Frustrating spins 1/2 on a trivalent cage of 2 triangles, 1 quadrilateral, 4 pentagons and 1 hexagon

All 12 sites have spin s = 1/2. H = Σ J Sᵢ·Sⱼ over 18 bonds:
J = 4 on 1–2, 1–7, 4–5, 5–12
J = 1 on 1–3, 2–9, 5–6, 8–9, 8–11, 9–10, 10–11, 11–12
J = x on 2–3, 3–4, 4–10, 6–7, 6–12, 7–8
As x rises from 0, bound the first point x* at which the ground state's total spin changes.

Bounds are rounded outwards (lower ones down, upper ones up), and the intercepts and slopes of the states' lines are rounded up. Percentages come from the printed bounds.

Write H = A + xB. For x ≤ 0, Lieb–Mattis applies to the sublattices {1,5,9,11} and {2,3,4,6,7,8,10,12}, of spins 4×1/2 = 2 and 8×1/2 = 4, so S = 2. Let E be the lowest energy with S = 2, and F that of the other 6 sectors. Certified diagonalization (<0.1 s) gives, at x = 0:
S | multiplets | energy ≥ | slope ⟨B⟩ ≤
0 | 132 | −10.371 | −0.333
1 | 297 | −10.425 | 0.172
2 | 275 | −10.490 | 0.959
3 | 154 | −9.150 | 0.997
4 | 54 | −6.923 | 1.103
5 | 11 | −0.462 | 1.328
The one sector left out has energy ≥ 5.999.

Split B into solvable pieces, with S(…) summing spins:
  S₄·S(3,10) ≥ −(1/2)×(1 + 1) = −1; likewise S₇·S(6,8)
  S₂·S₃ ≥ −(1/2)×(1/2 + 1) = −0.75; likewise S₆·S₁₂
So B ≥ −2×1 − 2×0.75 = −3.5. By Weyl, F ≥ −10.425 − 3.5x while E's state at x = 0 gives E ≤ −10.489 + 0.959x, so x* ≥ 0.064/4.459 ≥ 0.0143.

E and F are concave, so they lie above their chords and below their states' lines ⟨A⟩ + x⟨B⟩. The spin holds while one of E's lines is under F's chords, and has changed once one of F's lines is under E's chords. A coarse scan first finds the spin changed at x = 0.5, so start there.
x = 0.5: E ≥ −10.047 with line −10.446 + 0.8x, and F ≥ −10.686 (S = 0) with line −10.214 − 0.942x.
  −10.489 + 0.959x minus F's chord is −0.064 at 0 and 0.6765 at 0.5, so x* ≥ 0.5×0.064/0.7405 ≥ 0.043.
  S = 1's line from x = 0, −10.424 + 0.172x, minus E's chord is 0.066 at 0 and −0.291 at 0.5, so x* ≤ 0.5×0.066/0.357 ≤ 0.093.
x = 0.07: E ≥ −10.423 with line −10.488 + 0.941x, and F ≥ −10.414 (S = 1) with line −10.423 + 0.141x.
  [0, 0.07] is safe: at worst, at 0.07, −10.422 < −10.414.
  −10.488 + 0.941x minus F's chord is −0.00813 at 0.07 and 0.6685 at 0.5, so x* ≥ 0.07 + 0.43×0.00813/0.67663 ≥ 0.0751.
  −10.423 + 0.141x minus E's chord is 0.00987 at 0.07 and −0.3055 at 0.5, so x* ≤ 0.07 + 0.43×0.00987/0.31537 ≤ 0.0835.
x = 0.09: E ≥ −10.4041 with line −10.4881 + 0.935x, and F ≥ −10.4108 (S = 1) with line −10.4225 + 0.1313x.
  −10.4881 + 0.935x minus F's chord is −0.00865 at 0.07 and 0.00685 at 0.09, so x* ≥ 0.07 + 0.02×0.00865/0.0155 ≥ 0.08116.
  −10.4225 + 0.1313x minus E's chord is 0.009691 at 0.07 and −0.006583 at 0.09, so x* ≤ 0.07 + 0.02×0.009691/0.016274 ≤ 0.08191.
x = 0.0815: E ≥ −10.412 with line −10.4883 + 0.9373x, and F ≥ −10.4119 (S = 1) with line −10.4228 + 0.1352x.
  [0.07, 0.0815] is safe: at worst, at 0.0815, −10.41191 < −10.41190.
  −10.4883 + 0.9373x minus F's chord is −0.00001005 at 0.0815 and 0.006857 at 0.09, so x* ≥ 0.0815 + 0.0085×0.00001005/0.00686705 ≥ 0.08151.
  −10.4225 + 0.1313x minus E's chord is 0.00020095 at 0.0815 and −0.006583 at 0.09, so x* ≤ 0.0815 + 0.0085×0.00020095/0.00678395 ≤ 0.08176.

So 0.08151 ≤ x* ≤ 0.08176. The width is 0.31% of the lower end, and Weyl's bound reached 18% of that end. To first order in x, S = 1 would cross at (−10.425 + 10.49)/(0.959 − 0.172) ≈ 0.0826. Classical spins start to cant near 0.0968. Further diagonalization finds a ground state with S = 1 at x = 0.082; S = 0 at x = 0.5, 1, 1.5, 2, 3, 5 and 10.